Euler–Rayleigh sums for a confined well on the half-line

(a) A particle on the half-line is kept in 0 < x < 1, with ψ(0) = 0 and ∂ψ/∂n = −2ψ at x = 1. It has H = p² − λv, with ħ = 1 and v = 1 + x⁴. Enclose the coupling λ₁ above which it has a negative level. Also bound the next such coupling λ₂ with the same symmetry.
(b) As in (a), with v = 1 + 3x⁴.

Bounds are rounded outwards (lower ones down, upper ones up). Gaps and percentages come from the rounded numbers as printed.

(a) Writing ψ = xf(x) makes f a radial function in 3 dimensions, with ∇²f = f″ + 2f′/x and weight x². The wall sets f′(1) = −3f(1). The regular solution of −∇²f = λvf is Σ(−λ)ᵏfₖ, with f₀ = 1, and each xⁿ in vfₖ puts xⁿ⁺²/((n + 2)(n + 3)) into fₖ₊₁. With cₖ = fₖ(1) + fₖ′(1)/3, Σ(−λ)ᵏcₖ is entire of order ½ and equals Π(1 − λ/λⱼ). Newton's identities give sₖ = Σλⱼ⁻ᵏ, and sₖ^(−1/k) < λ₁ < sₖ₋₁/sₖ.

Order 1:
  f₁ = x²/6 + x⁶/42
  c₁ = 5/18 + 1/14 = 22/63
  s₁ = c₁ = 22/63
so λ₁ ≥ 2.86.

Order 2:
  f₂ = x⁴/120 + x⁸/378 + x¹²/6552
  c₂ = 7/360 + 11/1134 + 5/6552 = 4409/147420
  s₂ = c₁s₁ − 2c₂ = 484/3969 − 4409/73710 = 32057/515970
so λ₁ ≥ 4.011 and λ₁ ≤ 5.621.

Order 3:
  f₃ = x⁶/5040 + 83x¹⁰/831600 + 11x¹⁴/825552 + x¹⁸/2240784
  c₃ = 1/1680 + 1079/2494800 + 187/2476656 + 1/320112 = 1789621/1617565950
  s₃ = c₁s₂ − c₂s₁ + 3c₃ = 352627/16253055 − 48499/4643730 + 1789621/539188650 = 19037168/1306495575
so λ₁ ≥ 4.094 and λ₁ ≤ 4.264.

So 4.094 ≤ λ₁ ≤ 4.264, a gap of 4.1% of λ₁ itself. Numerically (uncertified) λ₁ ≈ 4.1052. On the same scale the lower bounds 2.860, 4.011 and 4.094 miss it by 30%, 2.3% and 0.27%, and the upper bounds 5.621 and 4.264 by 37% and 3.9%.

Removing the first term from s₂, which works best, gives λ₂ ≥ (32057/515970 − 1/4.264²)^(−1/2) ≥ 11.8, against about 20.9 (uncertified).

(b) Order 1:
  f₁ = x²/6 + x⁶/14
  c₁ = 5/18 + 3/14 = 31/63
  s₁ = c₁ = 31/63
so λ₁ ≥ 2.032.

Order 2:
  f₂ = x⁴/120 + x⁸/126 + x¹²/728
  c₂ = 7/360 + 11/378 + 5/728 = 389/7020
  s₂ = c₁s₁ − 2c₂ = 961/3969 − 389/3510 = 67747/515970
so λ₁ ≥ 2.759 and λ₁ ≤ 3.748.

Order 3:
  f₃ = x⁶/5040 + 83x¹⁰/277200 + 11x¹⁴/91728 + x¹⁸/82992
  c₃ = 1/1680 + 1079/831600 + 187/275184 + 1/11856 = 954949/359459100
  s₃ = c₁s₂ − c₂s₁ + 3c₃ = 2100157/32506110 − 12059/442260 + 954949/119819700 = 59198864/1306495575
so λ₁ ≥ 2.8049 and λ₁ ≤ 2.8978.

So 2.8049 ≤ λ₁ ≤ 2.8978, a gap of 3.3% of λ₁ itself. Numerically (uncertified) λ₁ ≈ 2.81026. On the same scale the lower bounds 2.0320, 2.7590 and 2.8049 miss it by 28%, 1.8% and 0.19%, and the upper bounds 3.7480 and 2.8978 by 33% and 3.1%.

Removing the first term from s₂, which works best, gives λ₂ ≥ (67747/515970 − 1/2.8978²)^(−1/2) ≥ 9, against about 16.1 (uncertified).